The best order of 6 unequal ions in a linear harmonic trap

6 classical particles move on the x axis: 3 of kind A (charge q = 1, trap energy 0.5x²) and 3 of kind B (charge q = 9, trap energy 0.5x²). A pair at distance r adds qq′/r. Find the order in the ground state, and enclose its energy E₀.

Bounds, including the cost of other orders, are rounded outwards (lower ones down, upper ones up), and the closest rival's energy down and its slack up. Percentages come from the printed bounds.

Clusters first. Write each trap energy as kx²/2. The k total 6, so Lagrange's identity bounds the trap energy below by Σ_pairs kk′r²/12, and each pair can be minimized alone.
pair | number | energy | best r | minimum
AA | 3 | (1/12)r² + 1/r | 1.817 | 0.8255
AB | 9 | (1/12)r² + 9/r | 3.78 | 3.5717
BB | 3 | (1/12)r² + 81/r | 7.862 | 15.4536
So E₀ ≥ 80.98. The sum of a triple's three such pair energies has the minimum (certified as below) AAA 2.763 (×1), AAB 8.261 (×9), BAB 22.605 (×9), BBB 51.726 (×1). Each pair lies in 4 triples, and dividing the total by 4 gives E₀ ≥ 83.07. The 15 clusters of 4, divided by 6, give 86.57. The 6 clusters of 5, divided by 4, give 91.23.

In a fixed order each pair energy is convex in x′ − x, so it lies above its tangent at trial positions, a constant force qq′/r². The particles then decouple. With G the net force on one from the others, minimizing kx²/2 − Gx gives E ≥ E_trial − Σ (kx − G)²/(2k) for that whole order. Take BAAABB at −4.7, −1.8, −1, −0.2, 1.7, 5.9. For each later particle, a row gives the distance, the pair energy and the force on that particle.
B₁ | 2.9, 3.1034, 1.07 | 3.7, 2.4324, 0.657 | 4.5, 2, 0.444 | 6.4, 12.6563, 1.978 | 10.6, 7.6415, 0.721
A₂ | 0.8, 1.25, 1.563 | 1.6, 0.625, 0.391 | 3.5, 2.5714, 0.735 | 7.7, 1.1688, 0.152
A₃ | 0.8, 1.25, 1.563 | 2.7, 3.3333, 1.235 | 6.9, 1.3043, 0.189
A₄ | 1.9, 4.7368, 2.493 | 6.1, 1.4754, 0.242
B₅ | 4.2, 19.2857, 4.592
particle | G | kx | slack
B₁ | −4.87 | −4.7 | 0.0145
A₂ | −1.771 | −1.8 | 0.000421
A₃ | −0.767 | −1 | 0.0271
A₄ | −0.337 | −0.2 | 0.00938
B₅ | 1.849 | 1.7 | 0.0111
B₆ | 5.896 | 5.9 | 8.00×10⁻⁶
The rows' pair energies sum to 27.8336 + 5.6152 + 5.8876 + 6.2122 + 19.2857, and the trap adds 32.0350. The minimum for BAAABB is therefore in [96.806, 96.870].

trial for BAAABB | lower | upper | gap/E₀
equal spacing 2.1 from −5.25, matched to the equilibrium | −163 | 117 | 289%
equilibrium rounded to 0.1 | 96.806 | 96.870 | 0.066%
equilibrium rounded to 0.01 | 96.85908 | 96.85991 | 0.00086%
equilibrium rounded to 0.001 | 96.8597861 | 96.8597907 | 4.7×10⁻⁶%
Measured from the final upper bound, the cluster bounds leave 16%, 14%, 11% and 5.8%.

The closest rival, BAABAB, taken at −5.1, −2, −1.2, 0.6, 2.3, 5.4, has the unbalanced forces 0.18, −0.176, 0.288, −0.628, 0.178, 0.158, so it can't go below its energy less its slack, 99.363 − 0.299 = 99.064. Certifying all 10 orders (up to reflection) at their equilibria, in interval arithmetic, took 0.02 s.
rank | order | spacings | E, at least
1 | BAAABB | 2.97, 0.81, 0.77, 1.92, 4.19 | 96.8597900
2 | BAABAB | 3.03, 0.83, 1.75, 1.75, 3.12 | 99.33
3 | ABAABB | 1.49, 2.19, 0.83, 2.01, 4.14 | 107.95
4 | ABABAB | 1.45, 2.29, 1.88, 1.70, 3.13 | 111.47
5 | ABBAAB | 1.40, 3.48, 1.68, 0.81, 3.04 | 112.70
6 | AABABB | 0.76, 1.42, 2.00, 2.14, 4.09 | 114.67
7 | AAABBB | 0.76, 0.68, 1.43, 3.45, 4.03 | 118.87
8 | AABBAB | 0.74, 1.37, 3.32, 1.64, 3.12 | 119.31
9 | ABABBA | 1.42, 2.29, 1.82, 3.43, 1.37 | 125.52
10 | AABBBA | 0.73, 1.33, 3.26, 3.37, 1.34 | 133.99
The first equilibrium's energy is at most 96.8597901. So 96.8597900 ≤ E₀ ≤ 96.8597901, and the ground state is BAAABB. Any inequivalent order costs at least 2.4 more, about 2.5% of E₀.